Squares of differential operators for a quartic dispersion

(a) On the line, with p = −i d/dx, let H = p⁴ + 4p² + 2x⁴. Enclose E₀, the infimum of ⟨H⟩.
(b) As in (a), with H = p⁴ + 4p² + 3x⁴.
(c) As in (a), with H = p⁴ + 4p² + 6x⁴.

Bounds are rounded outwards (lower ones down, upper ones up). Gaps and percentages come from the rounded numbers as printed.

(a) H is real, so take ψ real. Products are reduced by parts: ∫fψψ′ = −½∫f′ψ², ∫fψ′ψ″ = −½∫f′ψ′² and ∫fψψ″ = ∫(½f″ψ² − fψ′²).

The squares
  ‖ψ″ + (1/2)ψ‖² = ⟨p⁴ − p² + 1/4⟩
  2‖x²ψ − (5/8)ψ‖² = ⟨2x⁴ − (5/2)x² + 25/32⟩
  5‖ψ′ + (7/10)xψ‖² = ⟨5p² + (49/20)x² − 7/2⟩
  (1/20)‖xψ‖² = ⟨(1/20)x²⟩
add up to ⟨H − 79/32⟩, so E₀ ≥ 79/32 > 2.46.

Mixing xψ′ into the squares does better:
  ‖ψ″ + (7/5)x²ψ + (33/20)xψ′ + (11/20)ψ‖² = ⟨p⁴ − (31/400)px²p − (11/4)p² + (49/25)x⁴ − (539/100)x² + 439/200⟩
  (1/25)‖x²ψ + xψ′ − (7/4)ψ‖² = ⟨(1/25)px²p + (1/25)x⁴ − (13/50)x² + 77/400⟩
  (3/80)‖xψ′ + (1/3)ψ‖² = ⟨(3/80)px²p − 1/120⟩
  (27/4)‖ψ′ + (41/45)xψ‖² = ⟨(27/4)p² + (1681/300)x² − 123/20⟩
  (7/150)‖xψ‖² = ⟨(7/150)x²⟩
These add up to ⟨H − 181/48⟩, so E₀ ≥ 181/48 > 3.77.

The state e^(−x²/2) has ⟨p⁴⟩ = 3/4, ⟨p²⟩ = 1/2 and ⟨x⁴⟩ = 3/4, so E₀ ≤ 3/4 + 2 + 3/2 = 17/4 = 4.25.

The state (1 + x²/2)e^(−3x²/4) has ⟨p⁴⟩ = 171/272, ⟨p²⟩ = 31/68 and ⟨x⁴⟩ = 131/153, so E₀ ≤ 171/272 + 31/17 + 262/153 = 10195/2448 < 4.17.

So 3.77 ≤ E₀ ≤ 4.17, a gap of 9.8% of the height above the least value of H's Weyl symbol (4.10). Numerically (uncertified) E₀ ≈ 4.096. On the same scale the lower bounds 2.46 and 3.77 miss it by 40% and 8.0%, and the upper bounds 4.25 and 4.17 by 3.8% and 1.8%.

(b) The squares
  ‖ψ″ + (3/5)ψ‖² = ⟨p⁴ − (6/5)p² + 9/25⟩
  3‖x²ψ − (8/15)ψ‖² = ⟨3x⁴ − (16/5)x² + 64/75⟩
  (26/5)‖ψ′ + (10/13)xψ‖² = ⟨(26/5)p² + (40/13)x² − 4⟩
  (8/65)‖xψ‖² = ⟨(8/65)x²⟩
add up to ⟨H − 209/75⟩, so E₀ ≥ 209/75 > 2.78.

Mixing xψ′ into the squares does better:
  ‖ψ″ + (43/25)x²ψ + (46/25)xψ′ + (16/25)ψ‖² = ⟨p⁴ − (34/625)px²p − (78/25)p² + (1849/625)x⁴ − (4558/625)x² + 334/125⟩
  (26/625)‖x²ψ + (11/13)xψ′ − (19/13)ψ‖² = ⟨(242/8125)px²p + (26/625)x⁴ − (142/625)x² + 228/1625⟩
  (8/325)‖xψ′ − (1/4)ψ‖² = ⟨(8/325)px²p + 1/130⟩
  (178/25)‖ψ′ + (91/89)xψ‖² = ⟨(178/25)p² + (16562/2225)x² − 182/25⟩
  (34/445)‖xψ‖² = ⟨(34/445)x²⟩
These add up to ⟨H − 223/50⟩, so E₀ ≥ 223/50 = 4.46.

The state e^(−x²/2) has ⟨p⁴⟩ = 3/4, ⟨p²⟩ = 1/2 and ⟨x⁴⟩ = 3/4, so E₀ ≤ 3/4 + 2 + 9/4 = 5.

The state (1 + x²/2)e^(−7x²/8) has ⟨p⁴⟩ = 637/704, ⟨p²⟩ = 49/88 and ⟨x⁴⟩ = 4/7, so E₀ ≤ 637/704 + 49/22 + 12/7 = 23883/4928 < 4.85.

So 4.46 ≤ E₀ ≤ 4.85, a gap of 8.1% of the height above the least value of H's Weyl symbol (4.79). Numerically (uncertified) E₀ ≈ 4.791. On the same scale the lower bounds 2.78 and 4.46 miss it by 42% and 6.9%, and the upper bounds 5.00 and 4.85 by 4.4% and 1.2%.

(c) The squares
  ‖ψ″ + (1/2)ψ‖² = ⟨p⁴ − p² + 1/4⟩
  6‖x²ψ − (5/12)ψ‖² = ⟨6x⁴ − 5x² + 25/24⟩
  5‖ψ′ + xψ‖² = ⟨5p² + 5x² − 5⟩
add up to ⟨H − 89/24⟩, so E₀ ≥ 89/24 > 3.708.

Mixing xψ′ into the squares does better:
  ‖ψ″ + (61/25)x²ψ + (11/5)xψ′ + (4/5)ψ‖² = ⟨p⁴ − (1/25)px²p − (19/5)p² + (3721/625)x⁴ − (61/5)x² + 94/25⟩
  (29/625)‖x²ψ + (20/29)xψ′ − (20/29)ψ‖² = ⟨(16/725)px²p + (29/625)x⁴ − (4/25)x² + 32/725⟩
  (13/725)‖xψ′ − ψ‖² = ⟨(13/725)px²p + 26/725⟩
  (39/5)‖ψ′ + (49/39)xψ‖² = ⟨(39/5)p² + (2401/195)x² − 49/5⟩
  (46/975)‖xψ‖² = ⟨(46/975)x²⟩
These add up to ⟨H − 149/25⟩, so E₀ ≥ 149/25 = 5.96.

The state e^(−2x²/3) has ⟨p⁴⟩ = 4/3, ⟨p²⟩ = 2/3 and ⟨x⁴⟩ = 27/64, so E₀ ≤ 4/3 + 8/3 + 81/32 = 209/32 < 6.532.

The state (1 + x²/2)e^(−x²) has ⟨p⁴⟩ = 105/83, ⟨p²⟩ = 55/83 and ⟨x⁴⟩ = 537/1328, so E₀ ≤ 105/83 + 220/83 + 1611/664 = 4211/664 < 6.342.

So 5.960 ≤ E₀ ≤ 6.342, a gap of 6.1% of the height above the least value of H's Weyl symbol (6.29). Numerically (uncertified) E₀ ≈ 6.2870. On the same scale the lower bounds 3.708 and 5.960 miss it by 41% and 5.2%, and the upper bounds 6.532 and 6.342 by 3.9% and 0.87%.